Certifying the spin gap of a seven-site cluster with 11 bonds in the Hubbard model

The seven sites have one orbital each, and the 11 bonds are 1–2–3–4–5–6, 1–3, 1–5, 2–5, 2–7, 3–5 and 3–6. The Hamiltonian is H = −t Σ hᵢⱼ + U Σ nᵢ↑nᵢ↓, where hᵢⱼ = Σσ (c†ᵢσ cⱼσ + h.c.) hops along a bond. Here t = −1 and U = 6, so energies are in units of |t|.

For six electrons in this finite lattice model, E(S) is the lowest energy with total spin S. Which spin lies lowest, and by how much?

Bounds are rounded outwards (lower ones down, upper ones up, after a tiny safety margin that can shift even round values). Gaps and percentages come from the rounded numbers.

The one-electron levels are −2.195, −1.377, −1, 0 (twice), 0.901 and 3.671, so six free electrons close a shell below a gap of 1.000.

S | multiplets | free electrons | E(S) ≤ (numerical eigenvector)
0 | 490 | −9.14 | −4.895
1 | 588 | −8.14 | −4.798
2 | 140 | −6.77 | −4.439
3 | 7 | −3.67 | −3.670

The trial states suggest Δ = E(1) − E(0) ≈ 0.097, but a positive lower bound on Δ needs a lower bound on E(1) above −4.895. We minimize ⟨H⟩ over moments for which ⟨A†B⟩ is a positive semidefinite matrix, and verify the dual solution in interval arithmetic. The sector enters as ⟨A†Z⟩ = 0 for Z = Σnᵢ − 6 and the total Sᶻ − S and S⁺, which annihilate a multiplet's top state. Operators that lead to an impossible sector are set to annihilate the state. Moments are averaged over the four permutations of the sites that preserve H. Rung 0 draws A and B from 1, cᵢσ, nᵢ, nᵢ↑nᵢ↓, cᵢ↑cᵢ↓ and the spins Sᵢ, and each later rung adds a family, all together with adjoints, spin-rotated images and i ↔ j.

rung | added | moments | seconds | E(0) ≥ | E(1) ≥ | Δ ≥ | Δ ≤
0 | – | 92 and 165 | 0.09 | −8.354 | −8.130 | −3.235 | 3.556
1 | nᵢ↓cᵢ↑ on the 7 sites | 126 and 233 | 0.1 | −6.011 | −5.763 | −0.868 | 1.213
2 | Sᶻᵢcⱼ↑ + S⁻ᵢcⱼ↓ on the 11 bonds | 268 and 551 | 0.4 | −5.132 | −5.079 | −0.184 | 0.334
3 | Sᶻᵢcₖ↑ + S⁻ᵢcₖ↓ on the 8 pairs i, k two bonds apart | 439 and 959 | 1.2 | −5.053 | −5.001 | −0.106 | 0.255
4 | nᵢcⱼ↑ on the 11 bonds | 661 and 1449 | 3.0 | −4.994 | −4.938 | −0.043 | 0.196
5 | S⁺ᵢcⱼ↓ on the 11 bonds | 663 and 1917 | 8.2 | −4.991 | −4.905 | −0.010 | 0.193
6 | three-site density matrices, ρ ⪰ 0 on the 19 connected triples | 986 and 2584 | 16 | −4.963 | −4.871 | 0.024 | 0.165
7 | c†c and cc on all 21 pairs (the D, Q and G conditions) | 1101 and 2874 | 17 | −4.959 | −4.863 | 0.032 | 0.161

Rung 6 is the first to prove Δ > 0, and the last bracket is 133% as wide as the expected gap. For the other spins, rung 2 without the condition on S⁺ gives E(S) ≥ −4.673 for all S ≥ 2. So the ground state is a singlet, and these bounds put every other spin at least 0.032 higher. Here the sectors are small enough for verified Cholesky factorizations of H − E. With the numerical eigenvectors they give −4.8958 ≤ E(0) ≤ −4.8957 and −4.7987 ≤ E(1) ≤ −4.7986, so 0.0970 ≤ Δ ≤ 0.0972. The differences of each rung's two lower bounds, 0.248, 0.053, 0.052, 0.056, 0.086, 0.092 and 0.096 from rung 1 on, are only estimates. At rung 5, a rotation-invariant mixture with only ⟨S²⟩ ≥ 2 has 663 moments and gives E(1) ≥ −5.006, a loss of 0.101. Keeping Sᶻ = 1 but dropping the condition on S⁺ gives −4.909, a loss of 0.004.

Some uncertified moments at rung 7, beside the symmetry-averaged trial states', are:

moment | S = 0, optimum | S = 0, trial | S = 1, optimum | S = 1, trial
⟨Sᶻ₁⟩ | 0.000 | 0.000 | −0.00006 | −0.063
⟨Sᶻ₂⟩ | 0.000 | 0.000 | −0.017 | −0.022
⟨Sᶻ₃⟩ | 0.000 | 0.000 | 0.248 | 0.265
⟨Sᶻ₄⟩ | 0.000 | 0.000 | 0.227 | 0.244
⟨Sᶻ₇⟩ | 0.000 | 0.000 | 0.067 | 0.066
⟨h₁₂⟩ | −0.637 | −0.642 | −0.550 | −0.521
⟨h₁₃⟩ | −0.520 | −0.526 | −0.511 | −0.531
⟨h₂₃⟩ | −0.480 | −0.479 | −0.473 | −0.467
⟨h₂₇⟩ | −1.028 | −1.044 | −1.026 | −1.051
⟨h₃₄⟩ | −0.565 | −0.559 | −0.541 | −0.531
⟨h₃₅⟩ | −0.290 | −0.280 | −0.332 | −0.334
electrons per orbital at −1.377 | 1.505 | 1.514 | 1.468 | 1.476
electrons per orbital at −1.000 | 1.000 | 1.000 | 1.000 | 1.000
electrons per orbital at 0.000 | 0.718 | 0.710 | 0.764 | 0.757
electrons per orbital at 0.901 | 0.295 | 0.288 | 0.310 | 0.315

For other values of U the first rungs give these lower bounds on Δ.

U | E(0) ≤ | E(1) ≤ | difference | rung 1 | rung 2 | rung 3 | rung 4 | rung 5 | rung 6
−8 | −27.108 | −21.450 | 5.658 | 4.756 | 5.015 | 5.089 | 5.315 | 5.453 | 5.490
−2 | −12.779 | −10.889 | 1.890 | 1.636 | 1.723 | 1.760 | 1.818 | 1.851 | 1.866
1 | −7.638 | −7.158 | 0.480 | 0.389 | 0.436 | 0.467 | 0.473 | 0.475 | 0.477
2 | −6.448 | −6.378 | 0.070 | −0.224 | −0.052 | 0.024 | 0.041 | 0.050 | 0.057
4 | −5.467 | −5.353 | 0.114 | −0.598 | −0.120 | −0.024 | 0.019 | 0.043 | 0.067
8 | −4.544 | −4.478 | 0.066 | −1.041 | −0.231 | −0.169 | −0.096 | −0.059 | −0.017
16 | −3.951 | −3.965 | −0.014 | −1.319 | −0.328 | −0.289 | −0.203 | −0.156 | −0.091